The scattering parameter of the potential e^(−r)/(1 + r) in four dimensions, ℓ = 0, bounded by its Born series

In the continuum in four dimensions, H = −∇² + g v(r) (ħ = 1, mass ½), with v(r) = e^(−r)/(1 + r). At zero energy and ℓ = 0 the radial function R approaches 1 − a/r². How tightly do N Born terms confine a at g = 15 and g = −7.7, and what changes with ℓ = 1?

Bounds are rounded outwards (lower ones down, upper ones up), as is the limit on the eigenvalues x, but coefficients in formulas go to the nearest. Percentages, except shares of μ, come from the printed numbers.

In the Born series a = m₀g − m₁g² + m₂g³ − …, each order inserts v and the zero-energy Green function 1/(2 max(r, s)²) once more. Piecewise Taylor polynomials enclose these nested integrals in 0.4 s:

m₀ = ∫ r³ v dr/2 ≈ 0.7018263
m₁ ≈ 0.04822449, m₂ ≈ 0.004494339, m₃ ≈ 0.0004484031, m₄ ≈ 0.00004561386, m₅ ≈ 4.668294×10⁻⁶, m₆ ≈ 4.787159×10⁻⁷

These are moments of a positive measure μ on the eigenvalues x of the Birman–Schwinger kernel K = √v (−∇²)⁻¹ √v, and a = ∫ g dμ/(1 + gx). Here Tr K ≈ 0.20183 and Tr K² ≈ 0.012235, which exceeds each x², so 0 < x < 1/9. For g > −9, Jensen's inequality for dμ shows that 0.701826g/(1 + 0.0687129g) is below a for repulsion and above it for attraction. For x dμ it gives a ≤ 0.701826g − 0.0482245g²/(1 + 0.0931962g). For (1 − 9x)dμ, whose mean is (m₁ − 9m₂)/(m₀ − 9m₁) ≈ 0.0290338, it gives a ≥ 0.362539g/(1 + 0.0290338g) + 0.339287g/(1 + g/9). With m₀m₂ − m₁² ≈ 0.00082864, m₀m₃ − m₁m₂ ≈ 0.000097964 and m₁m₃ − m₂² ≈ 1.4249×10⁻⁶, the two-point Gauss rule sharpens the first formula to (0.701826g + 0.0347467g²)/(1 + 0.118222g + 0.00171959g²). Decimals are shown rounded, while these formulas, the Born sums and the bounds use unrounded ones. The tables use such rules for N moments, fixing nodes at the ends of the range as needed (Radau, Lobatto), and gaps are relative to a as found by direct integration.

At g = 15 the series diverges, its radius being below m₀/m₁ ≈ 14.55:
N | Born sum | lower | upper | gap
1 | 10.53 | 3.94 | 10.53 | 113%
2 | −0.3231 | 5.18 | 6.46 | 22%
3 | 14.85 | 5.69 | 6.01 | 5.5%
4 | −7.855 | 5.805 | 5.879 | 1.3%
5 | 26.78 | 5.8154 | 5.8275 | 0.21%
6 | −26.39 | 5.82436 | 5.8261 | 0.030%
7 | 55.40 | 5.82445 | 5.824595 | 0.0025%
Direct integration (uncertified) gives 5.824576, so the upper bound has 74% of the slack at N = 4.

At g = −7.7 the sector has no bound state, since 7.7 < 9:
N | Born sum | lower | upper | gap
1 | −5.404 | −37.5 | −5.4 | 181%
2 | −8.263 | −25.2 | −11.4 | 78%
3 | −10.32 | −21.7 | −15.5 | 35%
4 | −11.89 | −20.2 | −17.44 | 16%
5 | −13.13 | −18.66 | −17.728 | 5.2%
6 | −14.10 | −17.92 | −17.7609 | 0.90%
7 | −14.87 | −17.774 | −17.76279 | 0.063%
Direct integration (uncertified) gives −17.76291, so the four-term sum misses by 33% and the Gauss rule by 1.8%.

With ℓ = 1, R approaches r − a/r³:
m₀ = ∫ r⁵ v dr/4 ≈ 4.850913
m₁ ≈ 0.04893710, m₂ ≈ 0.001113623, m₃ ≈ 0.00003217531
Now Tr K ≈ 0.10091 and Tr K² ≈ 0.0016901, so 0 < x < 1/24. For g > −24, 4.29986g/(1 + 0.00604124g) + 0.551055g/(1 + g/24) ≤ a ≤ 4.85091g − 0.0489371g²/(1 + 0.0227562g). At g = 15 that is 64.22 ≤ a ≤ 64.56, around the integrated 64.402, a gap of 0.53% instead of 5.5%. The Gauss rule (4.85091g + 0.114922g²)/(1 + 0.0337791g + 0.000111201g²) gives a ≥ 64.386. Numerically, the largest x is 1/29.25 instead of 1/9.742, and its share of μ 14% instead of 58%.